The lowest S level of three bosons on a centre of charge 17, from its neighbours in Z

Three identical spinless bosons of unit mass and charge −1 move around a fixed charge Z = 17. In the continuum and in atomic units, H = Σᵢ(pᵢ²/2 − 17/rᵢ) + Σᵢ<ⱼ 1/rᵢⱼ. The sector S has L = 0 and even parity, with multiplets at E₁ ≤ E₂ ≤ …. Separate calculations give lower bounds on E₁ for two other values of the attracting charge Z, and for each a trial state with kinetic energy at most T, ⟨Σ1/rᵢ⟩ at least A and repulsion at most B:
Z | E₁ ≥ | T | A | B
10 | −132.05327 | 132.05324 | 28.12525 | 17.14612
18 | −453.05447 | 453.05443 | 52.12508 | 32.14267
What do these prove about E₁ at Z = 17, with no new integrals?

Bounds are rounded outwards (lower ones down, upper ones up), with square roots rounded up and E₁/Z² down. Gaps come from the printed bounds.

E₁ is a minimum over states, so each row gives an upper bound T − 17A + B. Shrinking all lengths by s makes that s²T − s(17A − B), whose least value is −(17A − B)²/(4T).
From Z = 10: 17A − B = 460.98313, so E₁ ≤ −328.92989 as it stands, and E₁ ≤ −402.31017 at s ≈ 1.7454.
From Z = 18: 17A − B = 853.98369, so E₁ ≤ −400.92926 as it stands, and E₁ ≤ −402.42854 at s ≈ 0.9425.

Without repulsion the sector begins with 1s³ at −433.5, so E₁ ≥ −(3/2)Z² ≥ −433.5. Gaps below are measured from −402.42854, relative to the 31.07146 between these two.

1. In lengths 1/Z, H/Z² has a unit attracting charge and a positive repulsion of strength 1/Z. So E₁/Z² can only rise as Z falls, and E₁ ≥ (17/18)² × (−453.05447) ≥ −404.11341, a gap of 5.4%.
2. A minimum of linear functions of Z is concave, and lies above its chords. As 17 = (1/8)·10 + (7/8)·18, E₁ ≥ (1/8)(−132.05327) + (7/8)(−453.05447) ≥ −412.92932, a gap of 34%. Even −(3/2)Z² alone would lose (3/2) × 7 × 1 = 10.5 to this chord, against the 10.5 lost here.
3. Likewise E₁/Z² is concave in 1/Z. As 1/17 = (5/68)/10 + (63/68)/18, E₁ ≥ 289[(5/68)(−1.32053270) + (63/68)(−1.39831627)] ≥ −402.46051, a gap of 0.10%.
4. By the dilation above, √(−E₁) is a maximum of the linear functions (ZA − B)/(2√T), so it's convex in Z. Then √(−E₁) ≤ (1/8) × 11.4914434 + (7/8) × 21.2850763, and E₁ ≥ −402.43860, a gap of 0.032%.
5. Its slope never exceeds the limit √(3/2), so Z = 10 alone gives √(−E₁) ≤ 11.4914434 + 7 × 1.2247449, and E₁ ≥ −402.59049, a gap of 0.52%.

Thus −402.43860 ≤ E₁ ≤ −402.42854, by step 4. Uncertified, an interpolation of separate variational energies at Z = 4, 6, 10 and 18 gives E₁ ≈ −402.42934, and step 4 with those energies as inputs gives −402.43855. So of the gap of 0.01006, about 0.00080 is in the borrowed trial state, 0.00921 in the chord and 0.00005 in the given lower bounds.